Sums of squares for a spin-½ chain with XZ, X and Z terms

Each site n ∈ ℤ has a spin ½, with Pauli matrices Xₙ, Yₙ, Zₙ, and

H = Σₙ [XₙZₙ₊₁ − 0.75 Xₙ + Zₙ].

Bound the ground-state energy per site, e, by writing H as a constant plus squares.

Bounds are rounded outwards (lower ones down, upper ones up), but values after ≈ are rounded to the nearest. Gaps come from the printed numbers.

Term by term, e ≥ −2.75. Anticommuting terms do better, with a term shared among its translates where that helps: (−0.75X₁ + Z₁)² = 1.5625 and (0.5X₁Z₂ + 0.5X₂Z₃)² = 0.5, so e ≥ −1.25 − √0.5 ≥ −1.958.

A square A†A has a nonnegative mean, and a Pauli string's lies in [−1, 1]. Write ≃ for equality once summed over translates.
A = 8 − 4X₂ + 5Z₂ + 2X₁Z₂ + 2X₂Z₃ has A†A = 113 + 20X₁ − 64X₂ + 80Z₂ − 16Z₃ + 32X₁Z₂ + 32X₂Z₃ ≃ 113 − 44X₁ + 64Z₁ + 64X₁Z₂.
The summand of H is then ≃ 0.015625 A†A − 1.765625 − 0.0625 X₁, so e ≥ −1.765625 − 0.0625 = −1.828125.

A better choice:
B = 4 + 2X₁ − 4iY₁ + 5Z₁ + 2X₁Z₂ has B†B = 65 − 24X₁ + 56Z₁ + 8Z₂ + 16X₁Z₂ + 16Z₁Z₂ ≃ 65 − 24X₁ + 64Z₁ + 16X₁Z₂ + 16Z₁Z₂.
C = 10 + iY₁ − 5X₂ + 5Z₂ + 3X₁Z₂ + 2X₂Z₃ has C†C = 164 + 30X₁ − 100X₂ + 100Z₂ − 20Z₃ + 60X₁Z₂ − 6Z₁Z₂ + 40X₂Z₃ ≃ 164 − 70X₁ + 80Z₁ + 100X₁Z₂ − 6Z₁Z₂.
The summand of H is then ≃ (1/256) B†B + (3/320) C†C − 2293/1280 − (1/160) Z₁Z₂, so e ≥ −2293/1280 − 1/160 = −2301/1280 ≈ −1.7977.

Matrix-product states of bond dimension χ give e ≤ −1.777835 (χ = 2) and −1.777847 (χ = 4 to 32). From its unrounded means, the best has ⟨B†B⟩ = 1.38 and ⟨C†C⟩ = 1.187. With their weights these contribute 0.0054 + 0.0111 = 0.0165 to its excess of about 0.0198 over −2301/1280, and the leftover strings the rest. The best product state found has −1.742262, which puts the correlation energy at about 0.035585. Gaps to −1.777847 below are fractions of that.

A semidefinite program finds the best squares built from all strings, of limited length, in a window of sites, with leftover terms of H bounded by their size:

most factors | most sites spanned | window | strings | e ≥ | gap | time
1 | 1 | 4 | 13 | −1.797 | 54% | 0.01 s
1 | 1 | 12 | 37 | −1.794 | 45% | 0.03 s
2 | 2 | 4 | 40 | −1.77865 | 2.3% | 0.03 s
2 | 2 | 10 | 112 | −1.777856 | 0.025% | 0.3 s
2 | 3 | 6 | 100 | −1.777875 | 0.079% | 0.2 s
3 | 3 | 4 | 112 | −1.77865 | 2.3% | 0.1 s
3 | 3 | 6 | 208 | −1.777875 | 0.079% | 2 s
2 | 3 | 10 | 184 | −1.777849 | 0.0056% | 2 s

So −1.777849 ≤ e ≤ −1.777847. The lower bound comes from the row (2, 3, 10), by a separate certificate that is not printed. The row (2, 2, 10) falls from −1.777856 to −1.77800 when the squares may not use Yₙ anywhere, −1.777896 without Xₙ, −1.777891 without Zₙ, −1.777870 without XₙXₙ₊₁ and −1.777867 without ZₙZₙ₊₁. Dropping the identity, XₙZₙ₊₁ or YₙZₙ₊₁ alone costs at most 0.000007. Other strings, which it uses no more than these, were not tested.

uncertified mean | best row's optimum | trial state
XₙZₙ₊₁ | −0.559 | −0.559
Xₙ | 0.657 | 0.657
Zₙ | −0.727 | −0.727
ZₙZₙ₊₁ | 0.474 | 0.474